A donor in a prolate valley

The masses along x, y and z are 1, 1 and 5. In effective atomic units H = ½p_x² + ½p_y² + 0.1p_z² − 1/r. Enclose E, the lowest level with L_z = m = 0 and odd parity under z → −z, in the 3D continuum.

Bounds are rounded outwards (lower ones down, upper ones up). Gaps and percentages come from the printed numbers.

Lowering every inverse mass to 0.2 leaves a Coulomb level with n = 2, so E ≥ −1/(2·0.2·2²) ≥ −0.6250. The kinetic energy contains 0.1(p_x² + p_y² + p_z²) and 0.4(p_x² + p_y²). Each can take part of the charge, as a Coulomb problem in 3 and 2 dimensions with n ≥ 2 and 1/2. Shares in the ratio 0.8 : 0.2 give E ≥ −1/2 ≥ −0.5000. From above, the trial function r e^(−λr) with nℓ = 2p has ⟨H⟩ = 0.26λ² − 0.5λ, and λ = 0.96 gives E ≤ −0.2403.

To prove E ≥ ε, show that H − ε has no negative eigenvalue. For a share t of the kinetic energy, write H − ε = [t(p² + λ²)/2 − 1/r] + W. The bracket is diagonal in the Sturmians, which are Coulomb functions with the common exponent λ and ⟨1/r⟩ = 1. Its entries are tλn − 1, with n = radial nodes + ℓ + 1, so only the first few are negative. W is a sum of squares ‖Xψ‖². Projecting each Xψ on a few Sturmians can only lower it, and leaves a finite matrix (Bazley–Fox).

Take t = 0.2, λ = 1.75 and ε = −0.3063, so that W = 0.4(p_x² + p_y²) + 0.00005. Drop the last term, which is positive. Let c₁ to c₁₂ be ψ's coefficients on (nℓ) = 2p, 3p, 4p, 4f, 5p, 5f, 6p, 6f, 6h, 7p, 7f, 7h. The bracket is nonnegative on all others, and on these it gives
  −0.3c₁² + 0.05c₂² + 0.4c₃² + 0.4c₄² + 0.75c₅² + 0.75c₆² + 1.1c₇² + 1.1c₈² + 1.1c₉² + 1.45c₁₀² + 1.45c₁₁² + 1.45c₁₂².
Projected on n ≤ 6, the term in p_x² + p_y² adds
  0.5556(c₁ + (12/25)c₂ − (2√10/125)c₃ + 0.9107c₄ − (√5/25)c₅ + (9√5/50)c₆ − (3√35/125)c₇ + (9√10/125)c₈ − (√14/50)c₁₀ + (3√3/50)c₁₁)²
  + 0.6720(c₂ + (7√10/40)c₃ − (√10/40)c₄ − (√5/12)c₅ + (3√5/8)c₆ − (√35/20)c₇ + (3√10/20)c₈ − (√14/24)c₁₀ + (√3/8)c₁₁)²
  + 0.7350(c₃ − (1/7)c₄ + (√2/3)c₅ − (√2/14)c₆ − (√14/7)c₇ + (6/7)c₈ − (√35/21)c₁₀ + (√30/14)c₁₁)²
  + 0.8727(c₄ + (5√2/24)c₆ − (1/6)c₈ + (√35/6)c₉ − (√30/72)c₁₁ + (√105/36)c₁₂)²
  + 0.6533(c₅ − (3/14)c₆ − (√70/14)c₁₀ + (3√15/14)c₁₁)²
  + 0.8333(c₆ − (√15/15)c₁₁ + (√210/15)c₁₂)².
The sum has the diagonal 0.256, 0.850, 1.34, 1.75, 1.59, 2.26, 1.38, 1.84, 1.95, 1.76, 2.11, 2.30. Eliminating c₁₂ down to c₁ gives the pivots 2.30, 2.09, 1.67, 1.92, 1.76, 1.26, 1.85, 1.28, 1.32, 0.865, 0.496, 0.0093. With no negative pivots, E ≥ −0.3063.

Now every square is projected on n ≤ N + 1 and ℓ ≤ max ℓ + 1. The upper bound is Rayleigh–Ritz's on n ≤ N, with its own λ, and both are checked in interval arithmetic.
N | max ℓ | functions | λ | t | lower | upper | gap/binding | seconds, given λ
2 | 1 | 1 | 1.9 | 0.195 | −0.355 | −0.240 | 0.39 | 0.03
3 | 2 | 2 | 1.8 | 0.19 | −0.356 | −0.240 | 0.40 | 0.03
4 | 3 | 4 | 1.8 | 0.18 | −0.304 | −0.2834 | 0.070 | 0.03
6 | 5 | 9 | 2 | 0.14 | −0.2952 | −0.2915 | 0.013 | 0.04
8 | 7 | 16 | 2 | 0.14 | −0.29372 | −0.29298 | 0.0025 | 0.03
11 | 10 | 30 | 2.5 | 0.093 | −0.293378 | −0.293244 | 4.6e-4 | 0.03
15 | 11 | 54 | 2.5 | 0.093 | −0.2933084 | −0.2932941 | 4.9e-5 | 0.05
21 | 13 | 98 | 3 | 0.065 | −0.29329995 | −0.29329866 | 4.4e-6 | 0.04
29 | 16 | 168 | 4 | 0.036 | −0.29329918 | −0.29329904 | 4.8e-7 | 0.07
λ and t are only roughly tuned in each row, so a row can do worse than an earlier bound. The binding energy obeys 0.29329904 ≤ −E ≤ 0.29329918, and relative gaps use its lower end. The earlier lower bounds fall short of the best upper one by 113% (heaviest mass), 70% (split charge) and 4.4% (the worked projection).

At N = 15 and ε = −0.2933084, W = 0.4535(p_x² + p_y²) + 0.0535p_z² + 0.0026834. Without the term in p_x² + p_y², the bound is −0.83; without p_z², the bound is −0.41.

Keeping only the lowest angular momenta, at N = 15 and the same λ, with t searched afresh:
max ℓ | its weight in ψ at N = 29 (uncertified) | lower | upper
1 | 0.8632 | −0.376 | −0.240
3 | 0.1219 | −0.3031 | −0.2843
5 | 0.0133 | −0.2944 | −0.2920
7 | 0.0014 | −0.29343 | −0.29313
9 | 1.5e-4 | −0.293321 | −0.293277

The best Ritz function's moments (uncertified), with the first trial's in brackets, are ⟨1/r⟩ ≈ 0.587 (0.480), ⟨x² + y²⟩ ≈ 3.91 (3.26), ⟨z²⟩ ≈ 1.94 (4.88), ⟨p_x² + p_y²⟩ ≈ 0.317 (0.369) and ⟨p_z²⟩ ≈ 1.35 (0.553).

Other levels, bounded the same way:
sector | level | lower | upper | level − E ≥ | ≤
m = 0, even in z | 1 | −0.79114 | −0.79108 | −0.49785 | −0.49778
m = 1, even in z | 1 | −0.16126 | −0.16125 | 0.13203 | 0.13205
m = 1, odd in z | 1 | −0.09822 | −0.09820 | 0.19507 | 0.19510

Varying the mass along z:
mass along z | binding at least | at most
1.5 | 0.15829 | 0.15832
3.5 | 0.24756 | 0.24757
5 | 0.29329 | 0.29330
7 | 0.34075 | 0.34076